Delsarte–Yudin bounds for 93 pure states on ℂP⁶ with the Riesz repulsion 1/r⁴

N = 93 pure states of a system with 7 levels act as classical particles. Unit vectors x and y have the distance r = √(1 − |⟨x,y⟩|²). The energy E sums 1/r⁴ over all 4278 pairs, and E₀ is its minimum.

Bounds are rounded outwards (lower ones down, upper ones up). Gaps come from the printed bounds, and shares of the gap are rounded so that they add up.

With t = |⟨x,y⟩|², a pair has f(t) = 1/(1 − t)². The zonal polynomials of ℂP⁶ are P₁ = (7t − 1)/6, P₂ = (36t² − 16t + 1)/21, P₃ = (165t³ − 135t² + 27t − 1)/56, P₄ = (715t⁴ − 880t³ + 330t² − 40t + 1)/126, … By the addition theorem, each structure factor S_k = 1 + (2/93) Σ_pairs P_k(t) is a sum of squares. For h = Σ c_k P_k,
E = 4324.5 c₀ − 46.5 h(1) + Σ_pairs (f − h) + 46.5 Σ_(k≥1) c_k S_k,
so E₀ ≥ 4324.5 c₀ − 46.5 h(1) if h ≤ f and c₁, c₂, … ≥ 0.

Where should h touch f? The uniform moments are ⟨t^j⟩ = 1/7, 1/28, 1/84, … If S₁ to S_m vanished, a particle's 92 partners would have Σ t^j = 93⟨t^j⟩ − 1 = 86/7, 65/28, 3/28, … up to j = m. Rule m, the Gauss or Radau quadrature for these sums, puts w partners at each root t of a polynomial. As f's derivatives are nonnegative, its Hermite interpolant there is an h ≤ f. Each has c_k ≥ 0, and proves E₀ ≥ 46.5 Σ w f. The last column is the rule's own 1 + Σ w P_(m+1)(t), which no real configuration can make negative. All entries are calculated from the unrounded t and w.
m | polynomial | t (w) | f(t) | lower bound | S_(m+1)
1 | 322t − 43 | 0.134 (92) | 1.332 | 5698 | −1.2
2 | t(344t − 65) | 0 (26.98), 0.189 (65.02) | 1.000, 1.520 | 5850.8 | 0.98
At m = 3, 1584t² + 472t − 103 has a root outside (0, 1). Rule 2 has S₄ = 1.3, S₅ = 0.76, S₆ = 1.1, S₇ = 0.97, S₈ = 1.0, and nothing negative up to k = 14, so by duality those degrees add nothing.

For an explicit h of degree 2, round the nodes to 0, 0.2, 0.2 (doubled where h is tangent). Calculated unrounded and shown to 5 decimals, f's divided differences are
order 0: 1, 1.5625, 1.5625
order 1: 2.8125, 3.90625
order 2: 5.46875
h = 1 + 2.8125t + 5.46875t(t − 0.2)
= 1 + 1.71875t + 5.46875t²
= 1.44085 + 3.55655 P₁ + 3.1901 P₂.
Here f − h = t(t − 0.2)² f⁽³⁾(ξ)/6 ≥ 0, h(1) = 8.1875 and E₀ ≥ 5850.

The best of 377 numerical descents has, numerically, 93 inequivalent sites, with t from 1×10⁻⁵ to 0.285. Its verified energy gives 5850.8 ≤ E₀ ≤ 5867.1. Random positions average 6417.0, so the correlation energy (the amount that the upper bound saves) is 549.9. Relative to the correlation energy, the gap is 31% at degree 1 and 3.0% at 2.

Of the remaining gap of 16.3, Σ (f − h) supplies 95.2% (all shares are uncertified, and from unrounded values). Here the trial's pairs are assigned to the relaxed optimum's nearest shell in t:
r | partners, relaxed | partners, trial | share of gap
0.901 | 65.0 | 58.32 | 53.5%
1.000 | 27.0 | 33.68 | 41.7%
The S_k supply 4.8%. Forbidding P_k at degree 2 adds the last column to the relative gap. A 0 means zero within the solvers' tolerance.
k | c_k | relaxed S_k | trial S_k | share of gap | loss
1 | 3.51 | 0 | 6.9×10⁻⁵ | 0.1% | 286%
2 | 3.07 | 0 | 0.0054 | 4.7% | 28%

No slack term can exceed the gap, so a ground state has every r ≥ 0.46 (by interval bounds on the last f − h; the trial's least is 0.845) and S₁ ≤ 16.3/(46.5c₁) ≤ 0.10.